A quantum dot of 21 unit cubes in three layers

Layer 1:
A B · ·
C D E F
G H · ·
I J · ·

Layer 2:
· · · ·
K L · ·
M N O ·
P Q R ·

Layer 3:
· · · ·
· S · ·
· T U ·
· · · ·

Layers are stacked along z, with x to the right and y up the page. Bound the lowest eigenvalue λ of the continuum −∇² in the union of A to U, with ψ = 0 on its surface. How is the kinetic energy shared between the directions?

Bounds, including the ranges in percent, are rounded outwards (lower ones down, upper ones up). Gaps and those ranges come from the printed bounds.

Enlarging the dot lowers λ, so the enclosing 4×4×3 box gives λ ≥ π²(1/16 + 1/16 + 1/9) ≥ 2.330. The ball of the same volume 21, with a radius just under 1.7115, lies lower too (Faber–Krahn), so λ ≥ π²/1.7115² ≥ 3.369. Along a wall-to-wall chord of length ℓ, the kinetic energy is at least π²/ℓ² per unit probability. Summed over the axis-parallel chords through a point, 1/ℓ² is 1/16 + 1/16 + 1/9 = 17/72 in D; 1/9 + 1/9 + 1/9 = 1/3 in N; 1/16 + 1/16 + 1/4 = 3/8 in C; 1/16 + 1/9 + 1/4 = 61/144 in H; 1/9 + 1/9 + 1/4 = 17/36 in L, M, P and Q; 1/16 + 1/4 + 1/4 = 9/16 in G, I and J; and no less in A, B, E, F, K, O, R, S, T and U. So λ ≥ 17π²/72 ≥ 2.330.

A plane section, which costs at least its own lowest level (certified separately), can replace two of the chords. Each cube then pays for its section and for the chord normal to it.

normal | sections and their lower bounds | a cheapest cube | λ ≥
x | BDHJLNQST 2.67; ACGIKMP 3.49; ORU 9.58; E, F 19.73 | D: 2.67 + π²/16 | 3.28
y | GHMNOTU 3.68; CDEFKLS 4.47; IJPQR 4.69; AB 12.33 | G: 3.68 + π²/16 | 4.29
z | KLMNOPQR 2.72; ABCDEFGHIJ 2.88; STU 9.58 | L: 2.72 + π²/9 | 3.81

The inscribed 2×3×2 box CDGHIJKLMNPQ gives λ ≤ 11π²/18 ≤ 6.032. A better trial state mixes the normalized ground states of four boxes, each extended by zero: u₁ on CDGHIJKLMNPQ (2×3×2, level 6.032), u₂ on DHLNST (1×2×3, level 13.44), u₃ on MNOPQR (3×2×1, level 13.44) and u₄ on NOTU (2×1×2, level 14.81). Where they overlap, (∫uᵢuⱼ, ∫∇uᵢ·∇uⱼ) is (0.394, 1.84) for u₁u₂ and u₁u₃; (0.0725, −0.278) for u₁u₄; (0.163, −0.0447) for u₂u₃; (0.291, 1.77) for u₂u₄ and u₃u₄. These are rounded to the safe side, and ψ = 20u₁ + u₂ + u₃ + 2u₄ has ∫ψ² ≥ 445.974 and ∫|∇ψ|² ≤ 2637.9506, so λ ≤ 5.916.

Hersch's method gives each shared face its own number p, and adds p∫ψ² over that face to the energy on one side and −p∫ψ² on the other, which changes nothing in total. Each cube then separates into intervals with these Robin coefficients at their ends (∞ at walls), and λ is at least the lowest cube's level. The table gives each interval's two coefficients and its ground state, with rounded constants and coordinates measured within the cube, and adds up the exact levels, each rounded down.

cube | x ends: ground state | y | z | level ≥
A | (∞, −0.3): sin(1.35x) | (−2.5, ∞): sinh(2.46(1−y)) | (∞, ∞): sin(πz) | 1.82 − 6.08 + 9.86 = 5.60
B | (0.3, ∞): sin(1.74(1−x)) | (−2.8, ∞): sinh(2.78(1−y)) | (∞, ∞): sin(πz) | 3.03 − 7.72 + 9.86 = 5.17
C | (∞, 0): sin(πx/2) | (−0.5, 2.5): sin(0.667(1−y) + 0.26) | (∞, −0.1): sin(1.50z) | 2.46 + 0.44 + 2.26 = 5.16
D | (0, 3.8): cos(1.25x) | (−0.4, 2.8): sin(0.834(1−y) + 0.29) | (∞, 0.2): sin(1.69z) | 1.56 + 0.69 + 2.85 = 5.10
E | (−3.8, 3.8): exp(−3.8x) | (∞, ∞): sin(πy) | (∞, ∞): sin(πz) | −14.44 + 9.86 + 9.86 = 5.28
F | (−3.8, ∞): sinh(3.80(1−x)) | (∞, ∞): sin(πy) | (∞, ∞): sin(πz) | −14.42 + 9.86 + 9.86 = 5.30
G | (∞, −0.2): sin(1.43x) | (0.6, 0.5): cos(1.00y − 0.54) | (∞, −0.1): sin(1.50z) | 2.05 + 1.00 + 2.26 = 5.31
H | (0.2, ∞): sin(1.69(1−x)) | (0.6, 0.4): cos(0.956y − 0.56) | (∞, −0.5): sin(1.17z) | 2.85 + 0.91 + 1.35 = 5.11
I | (∞, −0.3): sin(1.35x) | (∞, −0.6): sin(1.05y) | (∞, −0.1): sin(1.50z) | 1.82 + 1.10 + 2.26 = 5.18
J | (0.3, ∞): sin(1.74(1−x)) | (∞, −0.6): sin(1.05y) | (∞, −0.6): sin(1.05z) | 3.03 + 1.10 + 1.10 = 5.23
K | (∞, −0.6): sin(1.05x) | (−0.5, ∞): sin(1.17(1−y)) | (0.1, ∞): sin(1.63(1−z)) | 1.10 + 1.35 + 2.66 = 5.11
L | (0.6, ∞): sin(1.88(1−x)) | (−0.7, ∞): sin(0.921(1−y)) | (−0.2, 1.8): sin(0.890(1−z) + 0.46) | 3.53 + 0.84 + 0.79 = 5.16
M | (∞, −0.5): sin(1.17x) | (0.7, 0.5): cos(1.04y − 0.59) | (0.1, ∞): sin(1.63(1−z)) | 1.35 + 1.08 + 2.66 = 5.09
N | (0.5, 2.1): sin(1.35(1−x) + 0.57) | (1, 0.7): cos(1.21y − 0.69) | (0.5, 2.1): sin(1.35(1−z) + 0.57) | 1.82 + 1.47 + 1.82 = 5.11
O | (−2.1, ∞): sinh(2.03(1−x)) | (1.5, ∞): sin(2.17(1−y)) | (∞, 1.7): sin(2.22z) | −4.12 + 4.72 + 4.94 = 5.54
P | (∞, −0.4): sin(1.26x) | (∞, −0.7): sin(0.921y) | (0.1, ∞): sin(1.63(1−z)) | 1.59 + 0.84 + 2.66 = 5.09
Q | (0.4, 1.8): cos(1.26x − 0.31) | (∞, −1): y | (0.6, ∞): sin(1.88(1−z)) | 1.59 + 3.53 = 5.12
R | (−1.8, ∞): sinh(1.68(1−x)) | (∞, −1.5): sinh(1.29y) | (∞, ∞): sin(πz) | −2.82 − 1.66 + 9.86 = 5.38
S | (∞, ∞): sin(πx) | (−1.5, ∞): sinh(1.29(1−y)) | (−1.8, ∞): sinh(1.68(1−z)) | 9.86 − 1.66 − 2.82 = 5.38
T | (∞, 1.6): sin(2.20x) | (∞, 1.5): sin(2.17y) | (−2.1, ∞): sinh(2.03(1−z)) | 4.83 + 4.72 − 4.12 = 5.43
U | (−1.6, ∞): sinh(1.43(1−x)) | (∞, ∞): sin(πy) | (−1.7, ∞): sinh(1.55(1−z)) | −2.04 + 9.86 − 2.42 = 5.40

Hence λ ≥ 5.09, set by M and P, which beats the planes' 4.29. Subdividing tightens this. Each row below uses the optimal p on its grid for the lower bound, and Rayleigh–Ritz with piecewise triquadratic functions for the upper one. Graded parts grow as 1:3:5 from both ends.

parts per side | numbers p | functions | lower | upper | gap/upper | time
1 | 33 | 71 | 5.17 | 5.66 | 8.7% | 9 ms
2 equal | 384 | 911 | 5.33 | 5.59 | 4.7% | 50 ms
4 equal | 3552 | 8927 | 5.44 | 5.57 | 2.3% | 0.8 s
4 graded | 3552 | 8927 | 5.475 | 5.554 | 1.4% | 0.8 s
6 graded | 12528 | 32111 | 5.509 | 5.550 | 0.74% | 12 s

Let T be the ground state's kinetic energy along one axis. Multiplying that term by t is the same as dividing lengths along the axis by √t, and the new level is at most 5.550 + (t − 1)T.

axis | t | lower | upper | hence
x | 0.64 | 4.677 | 4.742 | T ≤ 2.43
x | 1.44 | 6.394 | 6.495 | T ≥ 1.91
y | 0.64 | 5.054 | 5.138 | T ≤ 1.38
y | 1.44 | 5.952 | 6.030 | T ≥ 0.913
z | 0.64 | 4.654 | 4.720 | T ≤ 2.49
z | 1.44 | 6.415 | 6.515 | T ≥ 1.96

With 5.509 ≤ λ ≤ 5.550, T is 34% to 45% of λ along x (the best trial state has 39.5%), 16% to 26% of λ along y (the best trial state has 20.0%) and 35% to 46% of λ along z (the best trial state has 40.5%).